Can H₈⁷⁺ as a piece of the simple cubic lattice hold together at any size?

Nuclei 1–8, each of charge 1, are fixed at (0,0,0), (0,1,0), (1,0,1), (1,1,0), (1,1,1), (1,2,0), (2,1,1) and (2,2,1), in units of a. An electron in ℝ³, at distances r₁, …, r₈ from them, has H = −½Δ − 1/r₁ − … − 1/r₈ in atomic units. Does its ground energy E(a), plus the nuclear repulsion, ever fall below hydrogen's −0.5? If the charges are multiplied by t, below which t* does some size fall under the scaled atom's −0.5t²?

Bounds are rounded outwards (lower ones down, upper ones up), with coefficients of −1/a² rounded up and sizes after "up to" rounded down. The gap comes from the printed bounds.

The point group Ci makes the sites within {1,8}, {2,7}, {3,6} and {4,5} equivalent. The repulsion is u/a with u = 7/1 + 10/1.41 + 4/1.73 + 4/2.24 + 2/2.45 + 1/3, which with exact distances is between 19.3 and 19.4. So H₈⁷⁺ can be bound only where B = a(−0.5 − E) exceeds u.

Large a. For any vector field F, ‖∇ψ + Fψ‖² ≥ 0 shows that E is above the least value of W = potential + ½div F − ½F². Take F radial, of size Z(1 − r²/(0.5a)²), within 0.5a of each nucleus Z, and zero elsewhere. There the other charges Z′, at distances xa, attract by at most Φ/a + Gr/a², with Φ = Σ Z′/x and G = Σ Z′/(x(x − 0.5)). So W ≥ −Z²/2 − Φ/a − Gr/a² + (Z²r²/2 − 2Zr)/(0.5a)². Minimizing over r leaves −Z²/2 − Φ/a − (2 + 0.25G/Z)²/(0.5a²). Outside, W is harmonic, and it jumps up on leaving a sphere, so it is no lower. With exact distances and Φ and G rounded up, E is above the least of these:
site 1: Φ = 1/1 + 2/1.41 + 1/1.73 + 1/2.24 + 1/2.45 + 1/3 ≈ 4.19 and G = 1/(1×0.5) + 2/(1.41×0.914) + 1/(1.73×1.23) + 1/(2.24×1.74) + 1/(2.45×1.95) + 1/(3×2.5) ≈ 4.62, giving −0.5 − 4.19/a − 20/a²;
site 2: Φ = 2/1 + 2/1.41 + 1/1.73 + 1/2.24 + 1/2.45 ≈ 4.85 and G = 2/(1×0.5) + 2/(1.41×0.914) + 1/(1.73×1.23) + 1/(2.24×1.74) + 1/(2.45×1.95) ≈ 6.49, giving −0.5 − 4.85/a − 26.3/a²;
site 3: Φ = 1/1 + 3/1.41 + 1/1.73 + 2/2.24 ≈ 4.6 and G = 1/(1×0.5) + 3/(1.41×0.914) + 1/(1.73×1.23) + 2/(2.24×1.74) ≈ 5.31, giving −0.5 − 4.6/a − 22.2/a²;
site 4: Φ = 3/1 + 3/1.41 + 1/1.73 ≈ 5.7 and G = 3/(1×0.5) + 3/(1.41×0.914) + 1/(1.73×1.23) ≈ 8.79, giving −0.5 − 5.7/a − 35.3/a².

Small a. E rises with a (Lieb–Simon) from the united atom's −32, so B ≤ u up to a = 19.3/31.5 ≥ 0.61. Birman–Schwinger floors carry that on. They keep 2 shells of Sturmians a site, and overstate the attraction by giving all later shells the next one's strength, 1/3:
E(0.61) ≥ −9.3 covers a ≤ 19.3/8.8, so up to 2.1.
E(2.1) ≥ −5.6 covers a ≤ 19.3/5.1, so up to 3.7.
From 3.7 on, the large-a formula gives B ≤ 15.3 ≤ 19.3. So no size of this H₈⁷⁺ is bound. With 1 shell the steps only get to 1.9. It takes 2 steps with 2 shells (40 ms) and 2 steps with 3 shells (50 ms).

Charges times t, at size a/t, have t² times the energy and t³ times the repulsion, so t* = sup B/u. (Below it the cluster beats one atom and bare nuclei, though it may still break up in other ways.) The floors below use 8 shells, or where starred Neumann bracketing with a sphere around each nucleus. Between rows E rises, and a²E lies above its chord, being a minimum of functions linear in a. That gives a ceiling on B throughout the stretch from the row before. The last column, from Gaussians, is uncertified.
a | E ≥ | B ≤ | B ≤, throughout | B ≈
0.5 | −10.29 | 4.90 | 5.15 | 4.89
1 | −6.196 | 5.70 | 5.70 | 5.69
1.5 | −4.493 | 5.99 | 5.99 | 5.98
2 | −3.555 | 6.11 | 6.11 | 6.09
2.5 | −2.961 | 6.16 | 6.16 | 6.12
3 | −2.554 | 6.17 | 6.17 | 6.10
4 | −2.049 | 6.20 | 6.22 | 6.01
5 | −1.786 | 6.43 | 6.43 | 5.90
6 | −1.665 | 6.99 | 6.99 | 5.82
8 | −1.592 | 8.74 | 8.74 | 5.74
10 | −1.378* | 8.78 | 8.82 | 5.71
12 | −1.196* | 8.36 | 8.78 | 5.71
Beyond 12, the large-a formula gives B ≤ 8.65. At a = 2 a Sturmian trial function has E ≤ −3.528, so B reaches 6.05. The ceiling 8.82 comes from 8 ≤ a ≤ 10, where B is really about 5.71, so most of the slack there is in the floors. So 6.05/19.4 ≤ t* ≤ 8.82/19.3, or t* is in [0.311, 0.457], a gap of 47% of the lower end.